Replacing the long-range repulsion in a 12-dot piece of the square lattice by a short-range lower bound

The dots, with one orbital each, lie on a square grid:

 1   2   3
     4   5   6   7
         8       9
        10  11  12

The 13 nearest-neighbour bonds are 1–2–3, 4–5–6–7, 10–11–12, 2–4, 3–5, 5–8, 7–9, 8–10 and 9–12. The Hamiltonian is H = −t Σ hᵢⱼ + U Σ nᵢ↑nᵢ↓ + Σ Vᵢⱼnᵢnⱼ, where hᵢⱼ = Σσ (c†ᵢσ cⱼσ + h.c.) hops along a bond. Here t = 1 and U = 4, so energies are in units of t. The last sum has each pair of dots once. At r spacings apart, Vᵢⱼ is 2/r rounded to 0.01.

E₀ is the lowest energy of this finite extended Hubbard model with four electrons. How much of the repulsion can a short-range model keep, while staying below it as an operator?

Bounds are rounded outwards (lower ones down, upper ones up), and the uniform repulsion W is rounded down. Errors come from the printed numbers.

Up to one-body terms the repulsion is ½Σᵢⱼ Vᵢⱼnᵢnⱼ, with Vᵢᵢ = U. Some of its rows are:
dot 1: 4.00, 2.00, 1.00, 1.41, 0.89, 0.63, 0.49, 0.71, 0.45, 0.55, 0.47, 0.40
dot 2: 2.00, 4.00, 2.00, 2.00, 1.41, 0.89, 0.63, 0.89, 0.55, 0.63, 0.55, 0.47
dot 3: 1.00, 2.00, 4.00, 1.41, 2.00, 1.41, 0.89, 1.00, 0.71, 0.67, 0.63, 0.55
dot 4: 1.41, 2.00, 1.41, 4.00, 2.00, 1.00, 0.67, 1.41, 0.63, 0.89, 0.71, 0.55
dot 5: 0.89, 1.41, 2.00, 2.00, 4.00, 2.00, 1.00, 2.00, 0.89, 1.00, 0.89, 0.71
dot 6: 0.63, 0.89, 1.41, 1.00, 2.00, 4.00, 2.00, 1.41, 1.41, 0.89, 1.00, 0.89

Put xᵢ = nᵢ − ρᵢ, with ρ = (0.33, 0.53, 0.33, 0.3, 0.39, 0.15, 0.34, 0.14, 0.38, 0.33, 0.38, 0.4) rounded from the density of H's numerical ground state, so that Σxᵢ = 0; all eigenvalues below are on such neutral vectors. If V − W is positive semidefinite on them, dropping ½x·(V − W)x can only lower the energy. This is Onsager's argument, and it leaves the repulsion W and a one-body potential. The simpler model's ground state, tried in the full H, also gives an upper bound. A uniform on-site W can be as large as V's least eigenvalue, 1.248, whose charge pattern is (0.07, −0.34, 0.36, 0.34, −0.65, 0.27, −0.18, 0.27, 0.05, −0.18, 0.05, −0.05). With W = 1.24, the dropped term's mean in H's numerical ground state is spread over V's eigenvectors as follows.

eigenvalue v | ⟨x²⟩ along it | ½(v − 1.24)⟨x²⟩
1.248 | 0.3351 | 0.001
1.514 | 0.3761 | 0.052
1.554 | 0.2971 | 0.047
1.592 | 0.3546 | 0.062
2.054 | 0.2556 | 0.104
2.236 | 0.2871 | 0.143
2.639 | 0.2635 | 0.184
3.033 | 0.2606 | 0.234
4.324 | 0.1725 | 0.266
4.803 | 0.1323 | 0.236
6.948 | 0.0492 | 0.140

A small semidefinite program then chooses, for each of three ranges, a W that is positive semidefinite on neutral vectors and makes that mean nearly least, and V − W ⪰ 0 is checked exactly after rounding. The longest-ranged W is not shown. The table has each entry where some W isn't 0.

dot or pair | V | W on-site | W up to one bond
1 | 4.00 | 2.64 | 2.82
2 | 4.00 | 0.83 | 2.47
3 | 4.00 | 1.80 | 2.45
4 | 4.00 | 1.92 | 1.92
5 | 4.00 | 0.68 | 2.17
6 | 4.00 | 1.58 | 1.84
7 | 4.00 | 1.27 | 2.60
8 | 4.00 | 1.82 | 1.91
9 | 4.00 | 1.71 | 2.12
10 | 4.00 | 1.04 | 2.56
11 | 4.00 | 1.80 | 2.06
12 | 4.00 | 1.16 | 2.76
1–2 | 2.00 | 0 | 0.83
2–3 | 2.00 | 0 | 0.65
2–4 | 2.00 | 0 | 0.36
3–5 | 2.00 | 0 | 0.53
4–5 | 2.00 | 0 | 0.41
5–6 | 2.00 | 0 | 0.51
5–8 | 2.00 | 0 | 0.49
6–7 | 2.00 | 0 | 0.51
7–9 | 2.00 | 0 | 0.57
8–10 | 2.00 | 0 | 0.51
9–12 | 2.00 | 0 | 0.65
10–11 | 2.00 | 0 | 0.52
11–12 | 2.00 | 0 | 0.63

Each interacting model's energy is certified by Cholesky factorization in every spin sector, in about 2.0 s. The best determinant found, which breaks spin symmetry with |n↑ − n↓| up to 0.39, gives −1.713, which is 0.326 above the last row's upper bound. Errors are measured from that bound, as shares of this correlation energy.

W | largest eigenvalue of V − W | dropped term's mean in H's state | Σ⟨nᵢ↑nᵢ↓⟩ in the simpler model | E₀ ≥ | E₀ ≤ | lower bound's error
none (Hartree) | 6.95 | 3.195 | 0.35 | −5.633 | −1.349 | 1102%
uniform on-site | 5.71 | 1.469 | 0.21 | −3.678 | −1.803 | 503%
on-site | 5.48 | 1.145 | 0.21 | −3.353 | −1.793 | 403%
up to one bond | 3.51 | 0.463 | 0.14 | −2.538 | −1.996 | 153%
up to two bonds | 1.75 | 0.158 | 0.12 | −2.203 | −2.034 | 50%
all of V | 0.00 | 0.000 | 0.12 | −2.040 | −2.039 | –

Cutting V off in the fluctuations x, while keeping the one-body potential, isn't safe. Taking U alone or U and the bonds' Vᵢⱼ as W leaves least eigenvalues of −2.75 and −2.53 in V − W, and gives energies of about 0.239 and −1.646, both above E₀.